A lower bound worked in full for CS₂⁺ with S1–C–S2 at 135°, (3e, 3o)

The model geometry is linear, with these bond lengths in Å: each C–S 1.56. From there the angle S1–C–S2 is set to 135°. H is the Coulomb Hamiltonian of 3 electrons in the 3 natural orbitals of a ²A₂ CASSCF/cc-pVDZ solution, with 17 inner orbitals (8 a₁, 1 a₂, 1 b₁, 7 b₂) kept full.

Orbitals (C2v labels; main atomic weights):
1 (b₁): π(C–S); S 3p 50%, C 2p 49%
2 (a₂): nonbonding π; S 3p 99%
3 (b₁): π*(C–S); C 2p 50%, S 3p 50%

With E_pq = Σ_σ a†_pσ a_qσ, and leaving out the constant energy of the nuclei and inner orbitals, H = Σ h_pq E_pq + ½ Σ (pq|rs)(E_pq E_rs − δ_qr E_ps). The integrals below, rounded to whole millihartrees (mEh), define this finite model, whose lower bounds say nothing about the continuum. Those not related to them by permutation symmetry are zero.
h₁₁ = −1431, h₂₂ = −1206, h₃₃ = −1094, h₁₃ = 86
(11|11) = 391, (22|22) = 339, (33|33) = 405, (11|22) = 322, (11|33) = 388, (22|33) = 322
(12|12) = 90, (13|13) = 95, (23|23) = 83
(11|13) = −68, (12|23) = 81, (13|22) = 21, (13|33) = −73

Enclose its lowest doublet energy E by a trial state and a certificate short enough to check.

Energy bounds are rounded outwards (lower ones down, upper ones up), and floors on eigenvalues and the certificate's constant are rounded down. Gaps come from the printed energies.

The determinant Φ with occupations |210⟩ has E₀ = 2h₁₁ + h₂₂ + (11|11) + 2(11|22) − (12|12) = −3123. These orthogonal functions have its spin:
E₂₁E₃₂Φ, with squared norm 2 and coupling to Φ −h₁₃ − (11|13) + 2(12|23) − (13|22) = 123
E₃₁²Φ/2, with coupling to Φ (13|13) = 95, lies −2h₁₁ + 2h₃₃ − (11|11) + (33|33) − 2(11|22) + 2(22|33) + (12|12) − (23|23) = 695 above it
On Φ and these, H − E₀ has the lower triangle [0; 123, 850; 95, −115, 695]. The coefficients 1, −0.15, −0.15 give E ≤ −3123 − 35.8125/1.0675 ≤ −3156.54. Full CI, which is numerically exact, gives E ≤ −3163.611, so the correlation energy E₀ − E is 40.611 mEh.

On 3 electrons, H is a sum over pairs of K = (h + h′)/2 + v, where h and h′ act on the pair's two electrons and v is their repulsion. A doublet has on average 1.5 singlet and 1.5 triplet pairs. Each costs at least K's lowest eigenvalue for its spin (the D condition). The normalized pair 11 has 2×(−1431)/2 + 391 = −1040.0, and 12 has (−1431 − 1206)/2 + 322 ± 90. Here are K's blocks, as rounded lower triangles, each with a floor on its eigenvalues that was proved by exact elimination.
Singlet 11, 13, 22, 33: [−1040.0; −35.4, −779.5; 90.0, 114.6, −867.0; 95.0, −42.4, 83.0, −689.0] ≥ −1102.2
Singlet 12, 23: [−906.5; 145.0, −745.0] ≥ −991.8
Triplet 12, 23: [−1086.5; 17.0, −911.0] ≥ −1088.2
Triplet 13: −969.5
So E ≥ −1.5×1102.2 − 1.5×1088.2 = −3285.6, a gap of 300% of the correlation energy.

Holes give the Q condition. The full shell has the Fock elements F₁₁ = −1431 + 391 + 2×322 − 90 + 2×388 − 95 = 195, F₂₂ = −1206 + 339 + 2×322 − 90 + 2×322 − 83 = 248, F₃₃ = −1094 + 405 + 2×388 − 95 + 2×322 − 83 = 553 and F₁₃ = −94, and the energy tr(h + F) = −2735. Its 3 holes have −F for h and the same repulsion, and form 1.5 singlet and 1.5 triplet pairs.
Singlet 11, 13, 22, 33: [196.0; −29.7, 109.0; 90.0, 114.6, 91.0; 95.0, −36.8, 83.0, −148.0] ≥ −198.1
Singlet 12, 23: [190.5; 149.0, 4.5] ≥ −78.2
Triplet 12, 23: [10.5; 13.0, −161.5] ≥ −162.5
Triplet 13: −81.0
So E ≥ −2735 − 1.5×198.1 − 1.5×162.5 = −3275.9, a gap of 276%.

Subtracting squares first does better. Let γ_pq = ⟨E_pq⟩ and Γ_pq,rs = Σ_στ ⟨a†_pσ a†_qτ a_sτ a_rσ⟩ = Γ_qp,sr = Γ_rs,pq in a real state, so that ⟨H⟩ = Σ h_pq γ_pq + ½ Σ (pr|qs) Γ_pq,rs. ‖B‖² is ⟨B†B⟩ summed over any spin components, and P†_pq = a†_p↑a†_q↓ + a†_q↑a†_p↓ (one term if p = q).
s₁ = ‖P†₁₂ + 0.28P†₂₃‖² = 2.1568 − γ₁₁ − 1.0784γ₂₂ − 0.0784γ₃₃ − 0.56γ₁₃ + Γ₁₂,₁₂ + Γ₁₂,₂₁ + 0.0784Γ₂₃,₂₃ + 0.0784Γ₂₃,₃₂ + 0.56Γ₁₂,₂₃ + 0.56Γ₁₂,₃₂
s₂ = ‖P†₁₁ + 0.33P†₂₂ + 0.21P†₃₃‖² = 1.153 − γ₁₁ − 0.1089γ₂₂ − 0.0441γ₃₃ + 0.5Γ₁₁,₁₁ + 0.05445Γ₂₂,₂₂ + 0.02205Γ₃₃,₃₃ + 0.33Γ₁₁,₂₂ + 0.21Γ₁₁,₃₃ + 0.0693Γ₂₂,₃₃
s₃ = ‖E₂₂ + 0.09E₁₃ − 1‖² = 1 − γ₂₂ + 0.0081γ₃₃ − 0.18γ₁₃ + 0.0081Γ₁₃,₃₁ + Γ₂₂,₂₂ + 0.18Γ₁₂,₃₂

In ⟨H⟩ − 144.3s₁ − 225.9s₂ − 75.8s₃, these coefficients change:
constant: −2.1568×144.3 − 1.153×225.9 − 75.8 ≥ −647.49
γ₁₁: −1431 + 144.3 + 225.9 = −1060.8
γ₂₂: −1206 + 1.0784×144.3 + 0.1089×225.9 + 75.8 ≈ −949.99
γ₃₃: −1094 + 0.0784×144.3 + 0.0441×225.9 − 0.0081×75.8 ≈ −1073.34
γ₁₃: 172 + 0.56×144.3 + 0.18×75.8 ≈ 266.45
Γ₁₁,₁₁: 195.5 − 0.5×225.9 = 82.55
Γ₁₂,₁₂: 322 − 144.3 = 177.7
Γ₁₂,₂₁: 90 − 144.3 = −54.3
Γ₁₃,₃₁: 95 − 0.0081×75.8 ≈ 94.39
Γ₂₂,₂₂: 169.5 − 0.05445×225.9 − 75.8 ≈ 81.4
Γ₂₃,₂₃: 322 − 0.0784×144.3 ≈ 310.69
Γ₂₃,₃₂: 83 − 0.0784×144.3 ≈ 71.69
Γ₃₃,₃₃: 202.5 − 0.02205×225.9 ≈ 197.52
Γ₁₁,₂₂: 90 − 0.33×225.9 ≈ 15.45
Γ₁₁,₃₃: 95 − 0.21×225.9 ≈ 47.56
Γ₁₂,₂₃: 162 − 0.56×144.3 ≈ 81.19
Γ₁₂,₃₂: 42 − 0.56×144.3 − 0.18×75.8 ≈ −52.45
Γ₂₂,₃₃: 83 − 0.0693×225.9 ≈ 67.35
Sharing each, unrounded, among its equal moments gives new integrals, and a new K.
Singlet 11, 13, 22, 33: [−895.70; −1.96, −584.68; 15.45, 114.55, −787.19; 47.56, −9.03, 67.35, −678.30] ≥ −905.69
Singlet 12, 23: [−881.99; 80.98, −629.29] ≥ −905.72
Triplet 12, 23: [−773.39; 0.21, −772.66] ≥ −773.45
Triplet 13: at least −773.46
So E ≥ −647.49 − 1.5×905.72 − 1.5×773.46 = −3166.26, a gap of 6.5%, and with the short trial state −3166.26 ≤ E ≤ −3156.54.

What each square buys, with the weights optimized afresh each time:
square | E ≥ with those up to it | E ≥ with all but it
s₁ | −3208.7 | −3276.7
s₂ | −3168.9 | −3208.7
s₃ | −3166.3 | −3168.9

A semidefinite program over all squares of aa, a†a† and a†a (DQG) certifies −3165.64 (a gap of 5.0%, in 0.01 s). Adding T1 and T2′, the sums of two squares of cubic operators whose three-electron terms cancel, gives −3163.612 (exact but for rounding).